Particular solutions in a convex triangle

The vertices are A(0, 0), B(4, 1) and C(1, 3), anticlockwise. Enclose the lowest eigenvalues of the continuum −∇² with hard walls.

Bounds are rounded outwards (lower ones down, upper ones up), and the relative error ε is rounded up.

In polar coordinates about a corner, with θ = 0 on the next side and continuous across the polygon, write [ν] = J_ν(2.06r) sin νθ. If ν is a multiple of 180°/angle, this vanishes on both adjacent sides. The sum u of the terms below solves −∇²u = 2.06²u exactly, and is fitted to be small on the walls. Every fit starts from an accurate finite-element estimate of the level.

corner | angle | terms | r, θ at (1.6, 1.4) | value there
A | 57.53° | 0.19[3.129] + 0.06[6.258] | 2.126, 27.1° | 0.0818
B | 47.73° | 0.24[3.772] − 0.05[7.543] | 2.433, 24.2° | 0.0976
C | 74.74° | 1.79[2.408] − 0.13[4.816] + 0.93[7.225] | 1.709, 39.0° | 0.8225

side | u at its midpoint, corner by corner | proved bound on its size along the side
AB | 0.0051 | 0.020
BC | 0.0042 | 0.0069
CA | 0.0043 | 0.0063

On the disc of radius 0.95 about (1.6, 1.4), the angular mean of u is 1.002 J₀(2.06r), whose square integrates to 1.002²π×0.95²(J₀² + J₁²), with J₀ = 0.249 and J₁ = 0.579 at the rim. So ‖u‖ ≥ 1.06. Then ε = (wall maximum)√area/‖u‖ ≤ 0.020√5.5/1.06 ≤ 0.045, and Moler–Payne puts a level between 2.06²/(1 ± ε), in [4.06, 4.45]. It is λ₁, since finite elements prove λ₂ ≥ 8.99. Longer sums, with the wavenumber refitted, give:

terms | relative error ε | lower | upper | time
8 | 0.034 | 4.10 | 4.40 | 20 ms
16 | 0.00031 | 4.2497 | 4.2524 | 40 ms
24 | 7.4×10⁻⁵ | 4.25072 | 4.25136 | 50 ms
32 | 1.7×10⁻⁵ | 4.25096 | 4.25112 | 80 ms
40 | 7.1×10⁻⁶ | 4.251008 | 4.251069 | 90 ms
48 | 3.8×10⁻⁶ | 4.251022 | 4.251055 | 0.1 s

With one corner left out and all 24 terms placed at the others, ε is 0.00043 without C (ν = 2.408), 1.7×10⁻⁵ without B (ν = 3.772) and 1.2×10⁻⁵ without A (ν = 3.129).

Higher levels are enclosed in the same way, and numbered by finite-element bounds on their neighbours.

level | the one before ≤ | the next ≥ | ε, 48 terms | enclosure
2 | 4.26 | 10.5 | 1.5×10⁻⁵ | 9.08849 to 9.08877
3 | 9.09 | 15.2 | 1.8×10⁻⁵ | 10.71033 to 10.71072
4 | 10.8 | 17.7 | 3.6×10⁻⁵ | 15.4808 to 15.4820